Delsarte–Yudin bounds for 39 pure states on ℂP³ with the Riesz repulsion 1/r⁵

N = 39 pure states of a system with 4 levels act as classical particles. Unit vectors x and y have the distance r = √(1 − |⟨x,y⟩|²). The energy E sums 1/r⁵ over all 741 pairs, and E₀ is its minimum.

Bounds are rounded outwards (lower ones down, upper ones up). Gaps come from the printed bounds, and shares of the gap are rounded so that they add up.

With t = |⟨x,y⟩|², a pair has f(t) = 1/(1 − t)^(5/2). The zonal polynomials of ℂP³ are P₁ = (4t − 1)/3, P₂ = (15t² − 10t + 1)/6, P₃ = (56t³ − 63t² + 18t − 1)/10, P₄ = (210t⁴ − 336t³ + 168t² − 28t + 1)/15, … By the addition theorem, each structure factor S_k = 1 + (2/39) Σ_pairs P_k(t) is a sum of squares. For h = Σ c_k P_k,
E = 760.5 c₀ − 19.5 h(1) + Σ_pairs (f − h) + 19.5 Σ_(k≥1) c_k S_k,
so E₀ ≥ 760.5 c₀ − 19.5 h(1) if h ≤ f and c₁, c₂, … ≥ 0.

Where should h touch f? The uniform moments are ⟨t^j⟩ = 1/4, 1/10, 1/20, … If S₁ to S_m vanished, a particle's 38 partners would have Σ t^j = 39⟨t^j⟩ − 1 = 35/4, 29/10, 19/20, … up to j = m. Rule m, the Gauss or Radau quadrature for these sums, puts w partners at each root t of a polynomial. As f's derivatives are nonnegative, its Hermite interpolant there is an h ≤ f. Each has c_k ≥ 0, and proves E₀ ≥ 19.5 Σ w f. The last column is the rule's own 1 + Σ w P_(m+1)(t), which no real configuration can make negative. All entries are calculated from the unrounded t and w.
m | polynomial | t (w) | f(t) | lower bound | S_(m+1)
1 | 152t − 35 | 0.230 (38) | 1.924 | 1425 | −2.2
2 | t(175t − 58) | 0 (11.6), 0.331 (26.4) | 1.000, 2.736 | 1634.76 | 0.062
At m = 3, 345t² − 110t − 1 has a root outside (0, 1). Rule 2 has S₄ = 2.6, S₅ = 0.018, S₆ = 1.2, S₇ = 0.99, S₈ = 1.2, and nothing negative up to k = 14, so by duality those degrees add nothing.

For an explicit h of degree 2, round the nodes to 0, 0.33, 0.33 (doubled where h is tangent). Calculated unrounded and shown to 5 decimals, f's divided differences are
order 0: 1, 2.72153, 2.72153
order 1: 5.21676, 10.15496
order 2: 14.96426
h = 1 + 5.21676t + 14.96426t(t − 0.33)
= 1 + 0.27855t + 14.96426t²
= 2.56606 + 7.69104 P₁ + 5.9857 P₂.
Here f − h = t(t − 0.33)² f⁽³⁾(ξ)/6 ≥ 0, h(1) = 16.2428 and E₀ ≥ 1634.7.

The best of 1000 numerical descents has, numerically, 2 kinds of site (27 + 12). Its pairs lie at t = 0 (×120), 0.001 (×108), 0.314 (×27), 0.323 (×216), 1/3 (×54), 0.344 (×216), where f = 1.000, 1.002, 2.565, 2.652, 2.756, 2.869 (at the unrounded t). Its verified energy gives 1634.76 ≤ E₀ ≤ 1638.79. Relative to the upper bound, the gap is 13% at degree 1 and 0.25% at 2.

Of the remaining gap of 4.03, Σ (f − h) supplies 22.9% (all shares are uncertified, and from unrounded values). Here the trial's pairs are assigned to the relaxed optimum's nearest shell in t:
r | partners, relaxed | partners, trial | share of gap
0.818 | 26.4 | 26.31 | 17.1%
1.000 | 11.6 | 11.69 | 5.8%
The S_k supply 77.1%. Forbidding P_k at degree 2 adds the last column to the relative gap. A 0 means zero within the solvers' tolerance.
k | c_k | relaxed S_k | trial S_k | share of gap | loss
1 | 7.72 | 0 | 0.0017 | 6.4% | 55%
2 | 6.03 | 0 | 0.024 | 70.7% | 13%

No slack term can exceed the gap, so a ground state has every r ≥ 0.61 (by interval bounds on the last f − h; the trial's least is 0.810) and S₁ ≤ 4.03/(19.5c₁) ≤ 0.027.